Bottom of the lowest band, from local energies, in a simple cubic lattice with space group Pm3̄n

A particle in the infinite continuum has H = −∇² + V, where

V = 3 C₁ − 1.5 C₂
C₁ = cos 2x cos y − cos 2x cos z + cyclic
C₂ = cos(2x + 2y) + cos(2x − 2y) + cyclic

Lengths are in units of a/2π and energies of (2πħ/a)²/2m, for a cube of side a. Reciprocal vectors G = (h, j, l) have integer entries, and |G|² = h² + j² + l². Bound the least energy E₀, which is measured from V's mean. “+ cyclic” adds the two images, under x → y → z → x, of all the terms before it in its sum.

Bounds are rounded outwards (lower ones down, upper ones up). Percentages come from the printed numbers.

Term by term V ≥ −(3×6 + 1.5×6) = −27, and subdividing the cell proves V ≥ v = −9.01. To improve on E₀ ≥ −9.01, write H = (∇ + ∇S)†·(∇ + ∇S) + ε, with S real and periodic. Here ε = V + ∇²S − |∇S|² is the local energy of exp(−S). The first term is nonnegative and annihilates exp(−S), so min ε ≤ E₀ ≤ max ε (Barta).

Build S from C₁ and C₂. Each symmetrized wave C below has −∇²C = tC, so its coefficient in ∇Cᵢ·∇Cⱼ is that in CᵢCⱼ times (tᵢ + tⱼ − t)/2.

wave | t | size at most
C₁ | 5 | 6
C₂ | 8 | 6
C₃ = cos(x + y) + cos(x − y) + cyclic | 2 | 6
C₄ = cos 2x + cos 2y + cos 2z | 4 | 3
C₅ = cos 2x cos y cos z + cyclic | 6 | 3
C₆ = cos 3x cos y + cos 3x cos z + cyclic | 10 | 6
C₇ = cos 2x cos 2y cos 2z | 12 | 1
C₈ = cos 3x cos 2y cos z + cos 3x cos y cos 2z + cyclic | 14 | 6
C₉ = cos 4x + cos 4y + cos 4z | 16 | 3
C₁₀ = cos 4x cos y − cos 4x cos z + cyclic | 17 | 6
C₁₁ = cos 4x cos y cos z + cyclic | 18 | 3
C₁₂ = cos(3x + 3y) + cos(3x − 3y) + cyclic | 18 | 6
C₁₃ = cos 4x cos 2y + cos 4x cos 2z + cyclic | 20 | 6
C₁₄ = cos 4x cos 2y cos z − cos 4x cos y cos 2z + cyclic | 21 | 6
C₁₅ = cos 4x cos 2y cos 2z + cyclic | 24 | 3
C₁₆ = cos 4x cos 3y − cos 4x cos 3z + cyclic | 25 | 6
C₁₇ = cos(4x + 4y) + cos(4x − 4y) + cyclic | 32 | 6

C₁² = 3/2 − (3/4) C₃ + (1/2) C₄ + 2 C₅ − (1/2) C₂ − (1/2) C₆ − 3 C₇ + C₈ + (1/2) C₉ − C₁₁ − (1/4) C₁₂ + (1/4) C₁₃, so |∇C₁|² = 15/2 − 3 C₃ + (3/2) C₄ + 4 C₅ − (1/2) C₂ + 3 C₇ − 2 C₈ − (3/2) C₉ + 4 C₁₁ + C₁₂ − (5/4) C₁₃
C₁C₂ = −C₁ + (1/2) C₁₀ − C₁₄ + (1/2) C₁₆, so ∇C₁·∇C₂ = −4 C₁ − C₁₀ + 4 C₁₄ − 3 C₁₆
C₂² = 3 + 2 C₂ + 2 C₉ + 4 C₁₅ + (1/2) C₁₇, so |∇C₂|² = 24 + 8 C₂ − 16 C₁₅ − 4 C₁₇

For S = s₁C₁ + s₂C₂, ε has mean −7.5 s₁² − 24 s₂², and its terms include C₁ times 3 − 5 s₁ + 8 s₁s₂ and C₂ times −1.5 − 8 s₂ + 0.5 s₁² − 8 s₂².

The coefficients 0.6 and −0.1875 would make ∇²S cancel V. Tuned for a term-by-term estimate, S = 0.14 C₁ − 0.14 C₂ gives
ε = −0.6174 + 2.1432 C₁ − 0.527 C₂ + 0.0588 C₃ − 0.0294 C₄ − 0.0784 C₅ − 0.0588 C₇ + 0.0392 C₈ + 0.0294 C₉ − 0.0392 C₁₀ − 0.0784 C₁₁ − 0.0196 C₁₂ + 0.0245 C₁₃ + 0.1568 C₁₄ + 0.3136 C₁₅ − 0.1176 C₁₆ + 0.0784 C₁₇.
The waves add up to at most 20.873 in size, so E₀ ≥ −21.50, which is no better than v.

Tuned for the true minimum, S = 0.31 C₁ − 0.11 C₂ gives
ε = −1.01115 + 1.1772 C₁ − 0.66875 C₂ + 0.2883 C₃ − 0.14415 C₄ − 0.3844 C₅ − 0.2883 C₇ + 0.1922 C₈ + 0.14415 C₉ − 0.0682 C₁₀ − 0.3844 C₁₁ − 0.0961 C₁₂ + 0.120125 C₁₃ + 0.2728 C₁₄ + 0.1936 C₁₅ − 0.2046 C₁₆ + 0.0484 C₁₇.
At (0, π, π/2), ε ≈ −4.56, and subdivision proves −4.61 ≤ ε ≤ 7.1 everywhere.

Since min ε is concave in S, it can be maximized numerically, and then proved by subdivision. The listed waves join S in order of their terms' sizes in the last ε above. The shortfall is measured from the upper end of −2.997 ≤ E₀ ≤ −2.996, which Ritz's method and a Schur complement give in 674 fully symmetric functions (the ground state is positive, so it has that symmetry).

waves in S | rounded coefficients of C₁, C₂ | E₀ ≥ | relative shortfall | time
C₁ and C₂ | 0.31, −0.11 | −4.59 | 53% | 3.2 s
+ C₃, C₁₄ | 0.31, −0.14 | −4.24 | 42% | 0.7 s
+ C₅, C₈, C₁₆ | 0.30, −0.11 | −3.87 | 29% | 0.7 s
+ C₄, C₁₁, C₁₂, C₁₃, C₁₅ | 0.35, −0.13 | −3.43 | 14% | 0.8 s
+ C₆, C₇, C₉, C₁₀, C₁₇ | 0.38, −0.13 | −3.30 | 10% | 0.9 s

Add one wave to C₁ and C₂ and optimize again, for six of the 15 others. C₃ with a rounded coefficient of 0.14 gives E₀ ≥ −4.25 (removing 21% of the shortfall), C₅ with −0.14 gives −4.17 (26%) and C₁₁ with −0.032 gives −4.43 (10%). C₈, C₁₄ and C₁₆ each remove little or nothing.

Second-order perturbation theory gives −3²×(3/2)/5 − 1.5²×3/8 ≈ −3.544, which is provably too low, by about 18% of |E₀|.